The Neumann gap of a polyomino of 22 squares

· A B · · · · · ·
· · C · · · · D E
F G H I J · K L ·
M N O P Q R S · ·
· T U · · V · · ·

With ∂ψ/∂n = 0 on the boundary of these 22 unit squares, the continuum −∇² has λ₁ = 0. Bound λ₂. Where does the comparison with a graph lose?

Bounds are rounded outwards (lower ones down, upper ones up). Widths come from the printed bounds.

Let m be the mean of ψ on a square. Over adjacent pairs, Σ(m − m′)² ≤ ∫|∇ψ|², and the variance within the squares is at most ∫|∇ψ|²/π². Adding the variances between and within them gives 1/λ₂ ≤ 1/a + 1/π², where a is the gap of the squares' graph Laplacian.

Dropping FM, GN, HO, JQ and TU leaves a tree. Join every pair of squares by its path. By Cauchy–Schwarz, 22/a is at most the largest total length of the paths through one link.

link | smaller side | sizes | each side's summed distances to it | total length
PQ | DEKLQRSV | 8, 14 | 23, 35 | 8×14 + 14×23 + 8×35 = 714
QR | DEKLRSV | 7, 15 | 16, 49 | 7×15 + 15×16 + 7×49 = 688
IP | ABCFGHIJ | 8, 14 | 16, 42 | 8×14 + 14×16 + 8×42 = 672
HI | ABCFGH | 6, 16 | 9, 57 | 6×16 + 16×9 + 6×57 = 582
RS | DEKLS | 5, 17 | 10, 65 | 5×17 + 17×10 + 5×65 = 580
KS | DEKL | 4, 18 | 6, 82 | 4×18 + 18×6 + 4×82 = 508
OP | MNOTU | 5, 17 | 6, 55 | 5×17 + 17×6 + 5×55 = 462
KL | DEL | 3, 19 | 3, 100 | 3×19 + 19×3 + 3×100 = 414
CH | ABC | 3, 19 | 3, 76 | 3×19 + 19×3 + 3×76 = 342
NO | MNT | 3, 19 | 2, 73 | 3×19 + 19×2 + 3×73 = 314
DL | DE | 2, 20 | 1, 119 | 2×20 + 20×1 + 2×119 = 298
BC | AB | 2, 20 | 1, 95 | 2×20 + 20×1 + 2×95 = 250
GH | FG | 2, 20 | 1, 79 | 2×20 + 20×1 + 2×79 = 218
DE | E | 1, 21 | 0, 139 | 21 + 139 = 160
AB | A | 1, 21 | 0, 115 | 21 + 115 = 136
FG | F | 1, 21 | 0, 99 | 21 + 99 = 120
MN | M | 1, 21 | 0, 93 | 21 + 93 = 114
NT | T | 1, 21 | 0, 93 | 21 + 93 = 114
RV | V | 1, 21 | 0, 79 | 21 + 79 = 100
OU | U | 1, 21 | 0, 77 | 21 + 77 = 98
IJ | J | 1, 21 | 0, 71 | 21 + 71 = 92

So a ≥ 11/357 and λ₂ ≥ 0.0307. The full Laplacian has the diagonal (1, 2, 2, 2, 1, 2, 3, 4, 3, 2, 2, 2, 2, 4, 4, 3, 3, 3, 2, 2, 2, 1). With 0.0578 taken off it, the pivots are 0.942, 0.881, 0.807, 1.94, 0.427, 1.94, 2.43, 2.29, 2.51, 1.54, 1.94, 0.292, 1.29, 2.22, 2.60, 1.78, 1.27, 2.15, 0.055, 0.871, −3.23, 0.0033. Only U's is negative, so a > 0.0578 and λ₂ ≥ 0.0574. From above, try a bilinear ψ with these corner values:

  · −11 −11 −11   ·   ·   ·   ·   ·   ·
  · −11 −11 −10   ·   ·   ·  22  22  23
−10 −10  −9  −7  −2  −1  17  20  22  23
−10 −10  −9  −6  −2   3  13  17  20   ·
−10 −10  −9  −7  −1   6  10  14   ·   ·
  ·  −9  −9  −9   ·   9   8   ·   ·   ·

Summed from A to V, ∫|∇ψ|² = (0 + 4 + 52 + 16 + 6 + 0 + 6 + 40 + 124 + 94 + 148 + 76 + 0 + 6 + 40 + 154 + 244 + 330 + 150 + 4 + 16 + 40)/6 = 775/3, ∫ψ² = (4356 + 4162 + 3106 + 16648 + 18228 + 3600 + 3252 + 2182 + 712 + 52 + 10174 + 14080 + 3600 + 3252 + 2182 + 652 + 202 + 2460 + 6636 + 3082 + 2608 + 2464)/36 = 53845/18 and ∫ψ = −1/4. Without its mean, ψ gives λ₂ ≤ 0.0864. On triangles of diameter h, Crouzeix–Raviart elements with Liu's correction, and conforming linear ones, give these lower and upper bounds:

h | edges | lower | upper | width/upper | time
1 | 150 | 0.0657 | 0.0873 | 25% | 10 ms
1/2 | 564 | 0.0711 | 0.0799 | 11% | 30 ms
1/4 | 2184 | 0.0735 | 0.0771 | 4.7% | 50 ms
1/8 | 8592 | 0.0745 | 0.0760 | 2.0% | 0.4 s (also bounding λ₃ to λ₆)

Test each step on an accurate normalized trial state, of energy 0.07522 (uncertified). Its Σ(m − m′)² is 0.0592, which is 79% of that energy. Its means carry 99.5% of the norm, and their Rayleigh quotient on the graph is 0.0595, against a ≈ 0.0578. The largest jumps in m are 0.12 at QR, 0.10 at RS, 0.090 at PQ and 0.068 at KS.